XY star of five spins with a mode that stretches one bond and shortens another

With Pauli matrices X, Y, Z, and no cut-off on the quanta, whose energy is the unit,
H = h + a†a + gV(a + a†), g = 0.6,
h = X₁X₂ + Y₁Y₂ + X₁X₃ + Y₁Y₃ + X₁X₄ + Y₁Y₄ + X₁X₅ + Y₁Y₅,
V = X₁X₃ + Y₁Y₃ − X₁X₄ − Y₁Y₄.
Enclose the lowest energy E.

Bounds are rounded outwards (lower ones down, upper ones up). Gaps come from the printed numbers.

h has the lowest level −4.899. With |A|² = A†A, dropping |a + gV|² leaves h − 0.36V² ≥ −6.167, where
V² = 4 − 2(Z₁Z₃ + Z₁Z₄ + X₃X₄ + Y₃Y₄).
The bound ignores the commutators
C = [h, V] = 2i(Z₁X₂Y₃ − Z₁Y₂X₃ − Z₁X₂Y₄ + Z₁Y₂X₄ − Z₁X₃Y₅ + Z₁Y₃X₅ + Z₁X₄Y₅ − Z₁Y₄X₅) − 4i(Z₁X₃Y₄ − Z₁Y₃X₄),
D = [V, C] = −8(X₁X₂ + Y₁Y₂ + X₁X₃ + Y₁Y₃ + X₁X₄ + Y₁Y₄ + X₁X₅ + Y₁Y₅) + 8(X₁X₂Y₃Y₄ + Y₁Y₂X₃X₄ + X₁Y₃Y₄X₅ + Y₁X₃X₄Y₅) − 4(X₁Y₂X₃Y₄ + X₁Y₂Y₃X₄ + Y₁X₂X₃Y₄ + Y₁X₂Y₃X₄ + X₁X₃Y₄Y₅ + X₁Y₃X₄Y₅ + Y₁X₃Y₄X₅ + Y₁Y₃X₄X₅),
C†C = 64 + 16(X₂X₃ + Y₂Y₃ + X₂X₄ + Y₂Y₄ + X₂X₅ + Y₂Y₅ − X₃X₄ − Y₃Y₄ + X₃X₅ + Y₃Y₅ + X₄X₅ + Y₄Y₅) − 8(Z₂Z₃ + Z₂Z₄ + Z₃Z₅ + Z₄Z₅) − 32Z₃Z₄ + 8(X₂X₃Y₄Y₅ + X₂Y₃X₄Y₅ + Y₂X₃Y₄X₅ + Y₂Y₃X₄X₅) − 16(X₂Y₃Y₄X₅ + Y₂X₃X₄Y₅).

Eigenstates have ⟨[H, Va]⟩ = ⟨(C − V)a − gV²⟩ = 0. Adding cg times this and its adjoint turns the square into |a + g(1 − c)V − gcC|², and leaves h − g²[(1 + c²)V² − c(1 − c)D + c²C†C]. Its lowest level, a lower bound on E for any c, is at least −5.742 at c = 0.03, −5.569 at 0.05, −5.564 at 0.1, −5.971 at 0.15 and −6.624 at 0.2 (near the best of eleven values tried, 20 ms in all). For c = 0.1 the operator is
h − 0.3636V² + 0.0324D − 0.0036C†C = −1.6848 + 0.7408(X₁X₂ + Y₁Y₂ + X₁X₃ + Y₁Y₃ + X₁X₄ + Y₁Y₄ + X₁X₅ + Y₁Y₅) + 0.7272(Z₁Z₃ + Z₁Z₄) − 0.0576(X₂X₃ + Y₂Y₃ + X₂X₄ + Y₂Y₄ + X₂X₅ + Y₂Y₅ + X₃X₅ + Y₃Y₅ + X₄X₅ + Y₄Y₅) + 0.0288(Z₂Z₃ + Z₂Z₄ + Z₃Z₅ + Z₄Z₅) + 0.7848(X₃X₄ + Y₃Y₄) + 0.1152Z₃Z₄ + 0.2592(X₁X₂Y₃Y₄ + Y₁Y₂X₃X₄ + X₁Y₃Y₄X₅ + Y₁X₃X₄Y₅) − 0.1296(X₁Y₂X₃Y₄ + X₁Y₂Y₃X₄ + Y₁X₂X₃Y₄ + Y₁X₂Y₃X₄ + X₁X₃Y₄Y₅ + X₁Y₃X₄Y₅ + Y₁X₃Y₄X₅ + Y₁Y₃X₄X₅) − 0.0288(X₂X₃Y₄Y₅ + X₂Y₃X₄Y₅ + Y₂X₃Y₄X₅ + Y₂Y₃X₄X₅) + 0.0576(X₂Y₃Y₄X₅ + Y₂X₃X₄Y₅).

The adiabatic bound works with the coordinate q = (a + a†)/2 instead. The zero-point energy of an oscillator of frequency κ gives a†a ≥ (1 − κ²)q² − (1 − κ)/2, and what is left can be minimized at each q. The lowest level of h + 1.2qV is concave in q, so it lies above its chords, and its slope is at most 3.48 in size. At q = 0, ±0.25, …, ±2 it is at least −4.899, −4.937, −5.06, −5.323, −5.839, −6.532, −7.285, −8.062, −8.853. With κ = 0.1 the worst piece is −2.623 − 3.108q + 0.99q² − 0.45, at q ≈ 1.570, so E ≥ −5.513. A finer and wider grid gives −5.510 at κ = 0.1, and a coherent state at q = 1.5625 gives E ≤ −5.035.

Ritz gives −5.029 with 1 quantum, −5.069 with 2, −5.122 with 4 and −5.1676 with 8. From below, E ≥ x if every 32×32 pivot Fₙ = h + n − x − (n + 1)g²VFₙ₊₁⁻¹V is positive, where a completed square shows Fₙ ≥ n/2 for large n. With that and Ritz at 25 quanta, E is in [−5.1692484, −5.1692483] (80 ms). Relative to the shift from h's level (≈ 0.270) the gaps are 370% (square), 146% (commutator) and 126% (adiabatic).

uncertified means | h | V² | D | C†C
lowest level at c = 0 | −4.58 | 4.40 | 47.82 | 144.81
at c = 0.1 | −3.10 | 6.06 | −1.28 | 59.07
Ritz state, with ⟨a†a⟩ ≈ 1.1 | −3.76 | 5.24 | 28.42 | 126.02

As g varies, with the lower bounds on the left:
g | square | commutator (c) | adiabatic (κ) | E | coherent state
0.15 | −4.961 | −4.915 (0.1) | −4.919 (0.96) | [−4.907, −4.906] | −4.898
0.3 | −5.158 | −4.964 (0.1) | −4.975 (0.85) | [−4.933, −4.932] | −4.898
0.45 | −5.534 | −5.071 (0.1) | −5.100 (0.6) | [−4.984, −4.983] | −4.898
0.6 | −6.167 | −5.564 (0.1) | −5.510 (0.1) | [−5.170, −5.169] | −5.035
0.9 | −9.309 | −8.418 (0.03) | −8.802 (0.05) | [−8.321, −8.320] | −8.310
1.2 | −14.349 | −13.316 (0.02) | −13.695 (0) | [−13.199, −13.198] | −13.194